How small can Cm¹⁸⁺ be?

The curium ion Cm¹⁸⁺ has 78 electrons and a fixed nucleus, with H = Σᵢ(−½∇ᵢ² − 96/rᵢ) + W (continuum, nonrelativistic, atomic units), where W sums 1/rᵢⱼ over 3003 pairs. What do bounds on energies prove about ⟨Σrᵢ⟩, ⟨Σrᵢ²⟩ and ⟨Σ1/rᵢ²⟩ in an exact ground state, of energy E?

Bounds are rounded outwards (lower ones down, upper ones up), as are the two percentages that pin ⟨Σ1/rᵢ²⟩. The gap and percentages come from the printed numbers.

The Hartree–Fock determinant [Xe] 4f¹⁴ 5d¹⁰ ¹S gives E ≤ −28299. So for an observable A and any number t, a lower bound L on H + tA gives, in the ground state, t⟨A⟩ ≥ L − E ≥ L + 28299. Smearing the 78 electrons to Gaussians of width s lowers their repulsion, and their difference from a screening charge (charges q shaped like exp(−r²/a²)) has a positive Coulomb energy. Dropping that square gives Onsager's inequality W ≥ Σᵢu(rᵢ) − D, with u(r) = maxₛ[Σq erf(r/√(a² + s²))/r − 1/(√(2π)s)] and D = ΣΣqq′/√(π(a² + a′²)). That leaves independent electrons, whose lowest levels we add up. At t = 0, (q, a) = (3.3, 0.021), (13.3, 0.073), (33.1, 0.22), (27.8, 0.55) gives D ≤ 9766.49 (the unrounded sum of self-energies near 207, 967, 1987, 561 and cross terms near 652, 558, 188, 2143, 752, 1753). At a few radii, with one term for each Gaussian and the smeared electron's self-energy last, adding the terms as rounded:

r | best s | u(r) | screened charge 96 − ru
0.01 | 0.011 | 148 + 202 + 169 + 57 − 36 = 540 | 90.6
0.03 | 0.016 | 98 + 191 + 168 + 57 − 25 = 489 | 81.3
0.1 | 0.035 | 33.0 + 122.3 + 157.0 + 56.3 − 11.4 = 357.2 | 60.3
0.3 | 0.083 | 11.0 + 44.3 + 102.5 + 51.4 − 4.8 = 204.4 | 34.7
1 | 0.33 | 3.30 + 13.30 + 33.09 + 27.04 − 1.21 = 75.52 | 20.5

Lower bounds on the filled levels of −½∇² − 96/r + u are 1s² −4082.32, 2s² −732.45, 2p⁶ −712.24, 3s² −200.36, 3p⁶ −189.97, 3d¹⁰ −170.00, 4s² −63.10, 4p⁶ −58.10, 4d¹⁰ −48.60, 4f¹⁴ −35.38, 5s² −24.48, 5p⁶ −22.37, 5d¹⁰ −18.53, so E ≥ −18968.12 − 9766.49 ≥ −28735. That gap, 436 or 1.5% of the upper bound's size, gets divided by t, so t can't be small, while a large t distorts the atom.

The virial theorem puts the kinetic energy at T ≤ 28735. Hardy's inequality gives ⟨Σ1/rᵢ²⟩ ≤ 8T ≤ 229880. Filling oscillator shells, 2 × 1.5 + 6 × 2.5 + 12 × 3.5 + 20 × 4.5 + 30 × 5.5 + 8 × 6.5 = 367, gives ⟨Σrᵢ²⟩ ≥ 367²/2T ≥ 2.3. Filling hydrogenic ones gives ⟨Σ1/rᵢ⟩ ≤ 2√((2/2 + 8/8 + 18/18 + 32/32 + 18/50)T) ≤ 708, so ⟨Σrᵢ⟩ ≥ 78²/708 ≥ 8.5. Adding tA to the one-electron potential, and refitting the screening, gives, around the best t:

A | t | L | ⟨A⟩
Σ1/rᵢ² | −0.015 | −29525 | ≤ 81734
Σ1/rᵢ² | −0.03 | −30437 | ≤ 71267
Σ1/rᵢ² | −0.07 | −33872 | ≤ 79615
Σ1/rᵢ² | 0.03 | −27417 | ≥ 29400
Σ1/rᵢ² | 0.07 | −26026 | ≥ 32471
Σ1/rᵢ² | 0.15 | −23970 | ≥ 28860
Σrᵢ | 100 | −26413 | ≥ 18.8
Σrᵢ | 200 | −24365 | ≥ 19.6
Σrᵢ | 500 | −19097 | ≥ 18.4
Σrᵢ² | 100 | −27696 | ≥ 6.0
Σrᵢ² | 200 | −26897 | ≥ 7.0
Σrᵢ² | 500 | −25115 | ≥ 6.3

With the term 200r², (q, a) = (2.5, 0.018), (10.2, 0.059), (24, 0.16), (41.2, 0.34) gives D ≤ 11461.41 and, per electron, the lower bounds 1s² −4040.41, 2s² −694.58, 2p⁶ −673.75, 3s² −165.53, 3p⁶ −155.01, 3d¹⁰ −134.77, 4s² −21.98, 4p⁶ −17.15, 4d¹⁰ −8.25, 4f¹⁴ 3.03, 5s² 44.33, 5p⁶ 46.63, 5d¹⁰ 50.43, so H + tA ≥ −15435.50 − 11461.41 ≥ −26897. Hence ⟨Σrᵢ²⟩ ≥ (−26897 + 28299)/200 ≥ 7.0.

With the term 200r, (q, a) = (2.5, 0.018), (10.9, 0.06), (29, 0.17), (35.6, 0.35) gives D ≤ 11808.09 and, per electron, the lower bounds 1s² −4026.30, 2s² −672.94, 2p⁶ −653.52, 3s² −133.30, 3p⁶ −123.70, 3d¹⁰ −105.52, 4s² 20.88, 4p⁶ 25.34, 4d¹⁰ 33.44, 4f¹⁴ 43.37, 5s² 90.15, 5p⁶ 92.28, 5d¹⁰ 95.79, so H + tA ≥ −12556.34 − 11808.09 ≥ −24365. Hence ⟨Σrᵢ⟩ ≥ (−24365 + 28299)/200 ≥ 19.6.

The term −0.03/r² lowers the effective l of s states to √(¼ − 0.06) − ½ = −0.064. Then (q, a) = (3.2, 0.019), (12.9, 0.07), (32.4, 0.21), (29.3, 0.54) gives D ≤ 9947.33 and, per electron, the lower bounds 1s² −4717.15, 2s² −797.30, 2p⁶ −727.37, 3s² −214.11, 3p⁶ −192.12, 3d¹⁰ −169.83, 4s² −66.59, 4p⁶ −58.37, 4d¹⁰ −48.23, 4f¹⁴ −34.69, 5s² −25.23, 5p⁶ −22.19, 5d¹⁰ −18.18, so H + tA ≥ −20489.12 − 9947.33 ≥ −30437. Hence ⟨Σ1/rᵢ²⟩ ≤ (−30437 + 28299)/(−0.03) ≤ 71267.

For comparison, per electron in the determinant's (not canonical) orbitals:

subshell | ⟨1/r²⟩ | ⟨r⟩ | ⟨r²⟩
1s | 18254 | 0.0157 | 0.000331
2s | 2078 | 0.0658 | 0.00506
2p | 695 | 0.0554 | 0.00371
3s | 492 | 0.163 | 0.0303
3p | 165 | 0.154 | 0.0275
3d | 96.8 | 0.134 | 0.0207
4s | 137 | 0.344 | 0.133
4p | 45.7 | 0.343 | 0.133
4d | 25.9 | 0.337 | 0.130
4f | 16.1 | 0.320 | 0.119
5s | 38.1 | 0.687 | 0.525
5p | 12.6 | 0.708 | 0.559
5d | 6.71 | 0.756 | 0.641
sum over all 78 | 49028 | 26.9 | 15.3

So ⟨Σ1/rᵢ²⟩, of which 1s supplies 74%, is pinned between 66% and 146% of the determinant's value. The bound on ⟨Σrᵢ⟩ reaches 73% (from T alone, 32%), and that on ⟨Σrᵢ²⟩, of which 5d supplies 42%, reaches 46% (from T alone, 15%). Neither gets an upper bound, since for t < 0 the energy is unbounded below.